(s + p)⊗t₁ᵤ pseudo-Jahn–Teller model with a state-dependent frequency and anharmonicity: third level of a sector

A level |s⟩ (σz = −1) and three degenerate levels |i⟩ (σz = +1) are mixed by three degenerate vibrations aᵢ. Their number of quanta, N = Σaᵢ†aᵢ, has no cut-off, and in units of one quantum
H = N + σz − 0.25σzN + 0.05N(N − 1) + Σᵢ(|s⟩⟨i| + |i⟩⟨s|)(aᵢ + aᵢ†).
Enclose the third-lowest eigenvalue E among the states that H connects to |s⟩ with no quanta.

Bounds are rounded outwards (lower ones down, upper ones up). Gaps come from the printed numbers.

Rotations and reflections leave one state for each N: (Σaᵢ†²)ʲ on the starting state for N = 2j, and Σaᵢ†|i⟩⟨s| on that for N = 2j+1. Raising an |s⟩ state gives Σaᵢaᵢ† = N + 3 as the squared norm, and lowering it gives N. In this chain d(n) = ⟨n|H|n⟩ and β(n) = ⟨n−1|H|n⟩², counting sites from 0.
d(2j) = 2j − 1 + 0.25(2j) + 0.05(2j)(2j−1) = 0.2j² + 2.4j − 1, β(2j) = 2j.
d(2j+1) = (2j+1) + 1 − 0.25(2j+1) + 0.05(2j+1)(2j) = 0.2j² + 1.6j + 1.75, β(2j+1) = 2j+3.
Thus d = −1, 1.75, 1.6, 3.55, 4.6, 5.75, 8, 8.35, … and β = 0, 3, 2, 5, 4, 7, 6, 9, ….

For any weight q > 0, a link can lower the energy by at most qψ(n)² + (β/q)ψ(n−1)², by a completed square. So H ≥ diag R, with R(n) = d(n) − q(n) − β(n+1)/q(n+1) and q(0) = 0. For the tail, q(2j) = 0.5(2j) and q(2j+1) = 0.5(2j+3) give
R(2j) = 0.2j² + 2.4j − 1 − 0.5(2j) − 2 = 0.2j² + 1.4j − 3,
R(2j+1) = 0.2j² + 1.6j + 1.75 − 0.5(2j+3) − 2 = 0.2j² + 0.6j − 1.75.
Beyond site 10, R(n) ≥ R(11) = 6.25 ≥ x = 1.544, so there the pivots of H − x, eliminated inwards by p(n) = d(n) − x − β(n+1)/p(n+1), are at least q(n). From q(11) = 6.5, rounding down:
p(10): 14.456 − 13/6.5 → 12.456
p(9): 9.806 − 10/12.456 → 9.003
p(8): 10.256 − 11/9.003 → 9.034
p(7): 6.806 − 8/9.034 → 5.92
p(6): 6.456 − 9/5.92 → 4.935
p(5): 4.206 − 6/4.935 → 2.99
p(4): 3.056 − 7/2.99 → 0.714
p(3): 2.006 − 4/0.714 → −3.597
p(2): 0.056 + 5/3.597 → 1.446
p(1): 0.206 − 2/1.446 → −1.178
p(0): −2.544 + 3/1.178 → 0.002
With two negative pivots, Sylvester's law of inertia allows at most two levels below x, so E ≥ 1.544.

Cutting the chain after site 10 can only raise each level (Ritz). At x = 1.546, rounding up:
p(10): 14.454 → 14.454
p(9): 9.804 − 10/14.454 → 9.113
p(8): 10.254 − 11/9.113 → 9.047
p(7): 6.804 − 8/9.047 → 5.92
p(6): 6.454 − 9/5.92 → 4.934
p(5): 4.204 − 6/4.934 → 2.988
p(4): 3.054 − 7/2.988 → 0.712
p(3): 2.004 − 4/0.712 → −3.613
p(2): 0.054 + 5/3.613 → 1.438
p(1): 0.204 − 2/1.438 → −1.186
p(0): −2.546 + 3/1.186 → −0.016
Three are negative, so E < 1.546.

Likewise, with more digits and enough sites to converge, for levels 1 to 4:
level | uncoupled | lower | upper
1 | −1 | −2.0068 | −2.0067
2 | 1.6 | −0.4115 | −0.4114
3 | 1.75 | 1.5446 | 1.5447
4 | 3.55 | 2.9027 | 2.9028
Levels 3 and 4 stay at least 1.35 apart.

Levels 2 to 4 have the mean spacing D ≈ 1.66. Each row is a separate certificate, whose pivots keep more digits than the worked ones.
last site kept | lower (pivots) | upper (chain cut there) | gap/D | time
2 | −0.95 (tail) | 3.49 | 2.7 | 4 ms
3 | 0.25 (tail) | 2.80 | 1.5 | 4 ms
5 | 1.28 | 1.82 | 0.33 | 4 ms
7 | 1.520 | 1.557 | 0.022 | 4 ms
10 | 1.544675 | 1.544700 | 1.5e-5 | 4 ms
12 | 1.544688293 | 1.544688368 | 4.5e-8 | 4 ms
(tail): set by the least R further out.

The uncertified eigenvector's largest weights are 33% on site 4, 26% on site 5 and 12% on site 1, with ⟨N⟩ ≈ 3.63 and ⟨σz⟩ ≈ −0.128.